Casimir bounds for Ni₇Cu₄ as a polyhedron of 12 triangles and 3 quadrilaterals

Sites 1, 4, 8, 11 are Cu²⁺ (s = 1/2); sites 2, 3, 5, 6, 7, 9, 10 are Ni²⁺ (s = 1). H = Σ J Sᵢ·Sⱼ over 24 bonds (model values, cm⁻¹):
J = 40 on 1–2, 1–5, 2–4, 3–4, 3–11, 4–5, 4–10, 7–8, 7–11, 8–9, 9–11, 10–11
J = 30 on 1–4, 8–11
J = 12 on 2–3, 2–6, 2–7, 3–7, 5–6, 5–9, 5–10, 6–7, 6–9, 9–10
Bound E₀, the lowest of its 34,992 energies, by splitting H into solvable pieces.

Bounds are rounded outwards (lower ones down, upper ones up). Gaps, the slack and its shares come from the printed numbers.

If H is a sum of pieces, E₀ is at least the sum of their lowest eigenvalues. S(A) sums the spins on the sites A, so S(A)² = Σ s(s+1) + 2Σ Sᵢ·Sⱼ. Two such spins of sizes a and b, coupled to c (written a ⊗ b → c), have S(A)·S(B) = [c(c+1) − a(a+1) − b(b+1)]/2. Images are under the 4 symmetries generated by (2 5)(3 10)(7 9) and (1 8)(2 7)(4 11)(5 9).

Minimizing each bond, E₀ ≥ −12×40×(1/2)×(1 + 1) − 2×30×(1/2)×(1/2 + 1) − 10×12×1×(1 + 1) = −765. That would need S₂·S(1,3,4,6,7) = −2×1 − 3×2 = −8, below its minimum −5.

A star is a site with some of its neighbours. A linear program shares the couplings among stars:
  6 S₂·S(1,3,4,6,7) ≥ −6×1×(4 + 1) = −30; likewise S₅·S(1,4,6,9,10), S₇·S(2,3,6,8,11) and S₉·S(5,6,8,10,11)
  30 S₄·S(1,2,3,5,10) ≥ −30×(1/2)×(9/2 + 1) = −82.5; likewise S₁₁·S(3,7,8,9,10)
  6 S₃·S(2,4,7,11) ≥ −6×1×(3 + 1) = −24; likewise S₁₀·S(4,5,9,11)
  4 S₄·S(2,3,5,10) ≥ −4×(1/2)×(4 + 1) = −10; likewise S₁₁·S(3,7,9,10)
  6 S₆·S(2,5,7,9) ≥ −6×1×(4 + 1) = −30
  34 S₁·S(2,5) ≥ −34×(1/2)×(2 + 1) = −51; likewise S₈·S(7,9)
Pairs in several pieces get their full J: 34 + 6 = 40 on 1–2; 2×6 = 12 on 2–3, 2–6, 2–7; 30 + 6 + 4 = 40 on 2–4, 3–4 (and pairs equivalent by symmetry). So E₀ ≥ −4×30 − 2×82.5 − 2×24 − 2×10 − 30 − 2×51 = −485. No weights do better: ⟨Sᵢ·Sⱼ⟩ = −0.75 on 1–2, 1–5, 3–4, 3–11, 4–10, 7–8, 8–9, 10–11; −0.25 on 1–4, 8–11; −1.25 on 2–3, 2–6, 2–7, 3–7, 5–6, 5–9, 5–10, 6–7, 6–9, 9–10; −0.5 on 2–4, 4–5, 7–11, 9–11 obeys all such inequalities at this energy. But it makes S(2,3,7)² = 6 + 2×(−3×1.25) = −1.5, below its minimum 0.

Adding triangles:
  28 S₄·S(1,2,3,5,10) ≥ −28×(1/2)×(9/2 + 1) = −77; likewise S₁₁·S(3,7,8,9,10)
  2 S₁·S(2,4,5) ≥ −2×(1/2)×(5/2 + 1) = −3.5; likewise S₈·S(7,9,11)
  38 S₁·S(2,5) ≥ −38×(1/2)×(2 + 1) = −57; likewise S₈·S(7,9)
  6 S(2,3,4)² ≥ 6×(1/2)×(3/2) = 4.5; likewise S(3,7,11)², S(4,5,10)² and S(9,10,11)²
  6 S(2,6,7)² ≥ 0; likewise S(5,6,9)²
Pairs in several pieces get their full J: 38 + 2 = 40 on 1–2; 28 + 2 = 30 on 1–4; 28 + 12 = 40 on 2–4, 3–4 (and pairs equivalent by symmetry). Subtract the squares' s(s+1) terms, 24×0.75 + 84×2 = 186. So E₀ ≥ −2×77 − 2×3.5 − 2×57 + 4×4.5 − 186 = −443. Bicliques such as S(2,5)·S(1,4,6) gain nothing.

S(A)², S(B)² and S(A)·S(B) commute, so mixed pieces are solvable too, bonded or not:
  3 S₂·S(1,3,4,6,7) + 0.75 S(1,3,4,6,7)² is least at 1 ⊗ 2 → 1: 3×(−3) + 0.75×6 = −4.5 [4 images]
  −3 S(3,4)·S(1,5,6,9) + 0.5 S(3,4)² + 1.5 S(1,5,6,9)² is least at 3/2 ⊗ 3/2 → 3: −3×2.25 + 0.5×3.75 + 1.5×3.75 = 0.75 [4 images]
  36 S₄·S(1,2,3,5,10) + 3 S(1,2,3,5,10)² is least at 1/2 ⊗ 5/2 → 2: 36×(−1.75) + 3×8.75 = −36.75 [2 images]
  −4.5 S₁·S(3,4,6,7) + 0.75 S(3,4,6,7)² is least at 1/2 ⊗ 3/2 → 2: −4.5×0.75 + 0.75×3.75 = −0.5625 [4 images]
  12 S₁·S(2,4,5) + 2 S(2,4,5)² is least at 1/2 ⊗ 3/2 → 1: 12×(−1.25) + 2×3.75 = −7.5 [2 images]
  16 S₁·S(2,5) − 5 S(2,5)² is least at 1/2 ⊗ 2 → 3/2: 16×(−1.5) − 5×6 = −54 [2 images]
  −6 S₁·S₄ ≥ −6×(1/2)×(1/2) = −1.5; likewise S₈·S₁₁
  −12 S₃·S₁₀ ≥ −12×1×1 = −12
Pairs in several pieces get their full J: 16 + 12 + 6 + 2×3 = 40 on 1–2; 6 + 1.5 − 3 − 4.5 = 0 on 1–3; 36 + 12 + 2×1.5 − 2×3 − 2×4.5 − 6 = 30 on 1–4; 2×3 + 2×1.5 − 2×4.5 = 0 on 1–6; 3 + 1.5 − 4.5 = 0 on 1–7; 6 + 3 + 2×1.5 = 12 on 2–3; 36 + 4 + 3 − 3 = 40 on 2–4; 6 + 4 − 10 = 0 on 2–5; 3×3 + 2×1.5 = 12 on 2–6; 4×3 = 12 on 2–7; 6 − 2×3 = 0 on 2–10; 2×1.5 − 3 = 0 on 2–11; 36 + 2×1.5 + 1 = 40 on 3–4; 4×1.5 − 2×3 = 0 on 3–6, 4–6; 2×6 − 12 = 0 on 3–10 (and pairs equivalent by symmetry). Subtract the squares' s(s+1) terms, 50×2 + 27×0.75 = 120.25. So E₀ ≥ −4×4.5 + 4×0.75 − 2×36.75 − 4×0.5625 − 2×7.5 − 2×54 − 2×1.5 − 12 − 120.25 = −349.

Any state's mean energy bounds E₀ from above. A collinear state with 2, 3, 5, 7, 9, 10 down frustrates 1–4, 2–3, 2–7, 3–7, 5–9, 5–10, 8–11, 9–10 and gives −12×20 − 4×12 + 2×7.5 + 6×12 = −201. In a coupled state Sᵢ acts as gᵢS(A) (projection theorem), with g = 1 at first. Joining A to B adds the energy K times the product S(A)·S(B), where K = Σ J gᵢgⱼ over the bonds between them:
  Align S(2,5) to 2: g = 1/2.
  Align S(3,10) to 2: g = 1/2.
  Align S(4,6) to 3/2: g = 1/3 for s = 1/2 and 2/3 for s = 1.
  Align S(7,9) to 2: g = 1/2.
  S(7,9) with S₈, 2 ⊗ 1/2 → 3/2: product (3.75 − 6 − 0.75)/2 = −1.5, K = 2×40×(1/2) = 40, energy −60; g scales by (6 − 1.5)/3.75 = 6/5 and −1/5.
  S₁ with S(2,5), 1/2 ⊗ 2 → 3/2: product (3.75 − 0.75 − 6)/2 = −1.5, K = 2×40×(1/2) = 40, energy −60; g scales by (0.75 − 1.5)/3.75 = −1/5 and 6/5.
  S(3,10) with S(7,8,9), 2 ⊗ 3/2 → 7/2: product (15.75 − 6 − 3.75)/2 = 3, K = 2×12×(1/2)×(3/5) = 7.2, energy 21.6; g scales by (6 + 3)/15.75 = 4/7 and 3/7.
  S(1,2,5) with S(4,6), 3/2 ⊗ 3/2 → 1: product (2 − 3.75 − 3.75)/2 = −2.75, K = 30×(−1/5)×(1/3) + 2×40×(1/3)×(3/5) + 2×12×(3/5)×(2/3) = 23.6, energy −64.9; g scales by 1/2 and 1/2.
  S(1,2,4,5,6) with S(3,7,8,9,10), 1 ⊗ 7/2 → 5/2: product (8.75 − 2 − 15.75)/2 = −4.5, K = 2×12×(2/7)×(3/10) + 2×12×(9/35)×(3/10) + 2×40×(1/6)×(2/7) + 2×12×(9/35)×(1/3) = 5132/525, energy −7698/175; g scales by (2 − 4.5)/8.75 = −2/7 and 9/7.
  S(1…10) with S₁₁, 5/2 ⊗ 1/2 → 2: product (6 − 8.75 − 0.75)/2 = −1.75, K = 2×40×(18/49) + 2×40×(81/245) + 30×(−27/245) = 2574/49, energy −1287/14.
So E₀ ≤ −2×60 + 21.6 − 64.9 − 7698/175 − 1287/14 < −299.21, with S = 2.

method | certified E₀ | relative gap to −316.94
24 bonds | ≥ −765.00 | 141%
+ 197 stars | ≥ −485.00 | 53%
+ 12 triangles | ≥ −443.00 | 40%
+ 19 bicliques | ≥ −443.00 | 40%
21 pieces as above | ≥ −349.00 | 10%
best mixed pieces found on pairs, ≤ 6 connected sites, stars or bicliques (0.1 s) | ≥ −343.19 | 8.3%
SDP, ⟨O†O⟩ ≥ 0 for O linear in the spins (20 moments, <0.1 s) | ≥ −523.35 | 65%
SDP, O quadratic (390 moments, 0.2 s) | ≥ −326.70 | 3.1%
collinear | ≤ −201.00 | 37%
coupled | ≤ −299.21 | 5.6%
matrix-product state (64 multiplets kept, S = 1, 0.7 s) | ≤ −316.94 | 0

Uncertified ⟨Sᵢ·Sⱼ⟩, averaged over images, in the matrix-product state (coupled state in brackets): −0.741 (−0.750) on 1–2, 0.096 (0.188) on 1–4, −0.197 (0.257) on 2–3, −0.320 (−0.564) on 2–4, −0.658 (−0.743) on 2–6, −0.849 (−0.347) on 2–7, −0.572 (−0.429) on 3–4. The last split's slack, −316.94 + 349 = 32.06, divides among its pieces by how far their means in that state (from unrounded correlations) exceed their minima:
piece | mean | minimum | share with images
−3 S(3,4)·S(1,5,6,9) + 0.5 S(3,4)² + 1.5 S(1,5,6,9)² | 3.63 | 0.75 | 36%
3 S₂·S(1,3,4,6,7) + 0.75 S(1,3,4,6,7)² | −3.25 | −4.5 | 16%
36 S₄·S(1,2,3,5,10) + 3 S(1,2,3,5,10)² | −34.5 | −36.75 | 14%
−4.5 S₁·S(3,4,6,7) + 0.75 S(3,4,6,7)² | 0.5 | −0.5625 | 13%
12 S₁·S(2,4,5) + 2 S(2,4,5)² | −5.84 | −7.5 | 10%
−6 S₁·S₄ | −0.58 | −1.5 | 6%
16 S₁·S(2,5) − 5 S(2,5)² | −53.32 | −54 | 4%
−12 S₃·S₁₀ | −11.72 | −12 | 1%